Levels of a power plus a logarithm, bounded by its classical partition function

In the continuum in three dimensions, H = −∇² + V(r) (ħ = 1, mass ½), with V(r) = r² − 4 ln r. Bound the lowest level E for ℓ = 0, 1, 2, 3, 4, 6 and 9, from integrals of the Boltzmann factor e^(−tV). Errors, in brackets, are relative to the kinetic energy.

Bounds are rounded outwards (lower ones down, upper ones up). Errors come from the printed numbers, unless stated otherwise.

Dividing out r^ℓ makes each of these levels a ground state in D = 3 + 2ℓ dimensions. There the classical partition function is Z = cJ/t^(D/2), with J = ∫r^(D−1) e^(−tV) dr and c = 2^(1−D)/Γ(D/2). Golden–Thompson gives e^(−tE) ≤ Z for every t (Symanzik's bound). One can instead bound the kinetic energy by the density's entropy (log-Sobolev), and then use Gibbs' variational principle. That raises the bound to E ≥ (D ln(e/2) − ln Z)/t, which is exact for an oscillator. For comparison, Hardy's inequality gives E ≥ min[V + 0.25(D − 2)²/r²]. From above, ψ = e^(−tV/2) has the energy ⟨V⟩ + 0.25t²⟨V′²⟩, where V′ = 2r − 4/r. Integrals are enclosed in interval arithmetic, and errors are measured from the middle of a validated node count's interval.

For ℓ = 0, D = 3, c = 1/(2√π) and 2.1487 < E < 2.1488, with a kinetic energy near 0.880.
- Hardy's inequality gives the minimum of V + 0.25/r², at r ≈ 1.5, so E ≥ 0.735 (161%).
- Symanzik, at t = 2.5: J ≈ 0.3729 and ln Z ≈ −3.626, so E ≥ 1.450 (79%).
- Log-Sobolev, at t = 1.6: J ≈ 0.84725, so tE is at least about 0.9206 + 2.1363, and E ≥ 1.910 (27%). Numerically, Gibbs' step causes 61% of the unrounded error.
- The trial state, at t = 0.91: ⟨V⟩ ≈ 1.3760 and ⟨V′²⟩ ≈ 4.86927, so E ≤ 2.385 (27%).

The log-Sobolev bound in the other sectors:
ℓ | c | t | J | ln Z | lower
1 | 1/(12√π) | 1.4 | 3.200 | −2.735 | 3.04 (6.6%)
2 | 1/(120√π) | 1.3 | 14.374 | −3.6127 | 4.431 (2.1%)
3 | 1/(1680√π) | 1.24 | 77.262 | −4.6197 | 5.952 (0.98%)
4 | 1/(30240√π) | 1.2 | 488.23 | −5.7013 | 7.563 (0.54%)
6 | 1/(17297280√π) | 1.14 | 30773 | −7.8867 | 10.955 (0.21%)
9 | 1/(670442572800√π) | 1.1 | 3.35805×10⁷ | −11.47487 | 16.2897 (0.071%)

The other two lower bounds, the trial state's upper bound, and the true level with its uncertified kinetic energy:
ℓ | Hardy | Symanzik | trial state | E between | ⟨T⟩
1 | 1.54 (94%) | 2.16 (58%) | 3.36 (12%) | 3.153 and 3.154 | 1.72
2 | 2.77 (65%) | 3.07 (53%) | 4.64 (5.8%) | 4.4873 and 4.4874 | 2.65
3 | 4.21 (49%) | 4.09 (52%) | 6.10 (3.1%) | 5.9875 and 5.9876 | 3.62
4 | 5.77 (40%) | 5.19 (52%) | 7.660 (1.6%) | 7.5876 and 7.5877 | 4.59
6 | 9.10 (28%) | 7.55 (52%) | 11.010 (0.63%) | 10.9686 and 10.9687 | 6.57
9 | 14.39 (20%) | 11.31 (52%) | 16.318 (0.23%) | 16.29648 and 16.29649 | 9.55

Hardy beats Symanzik for ℓ = 3, 4, 6 and 9, but never beats log-Sobolev here.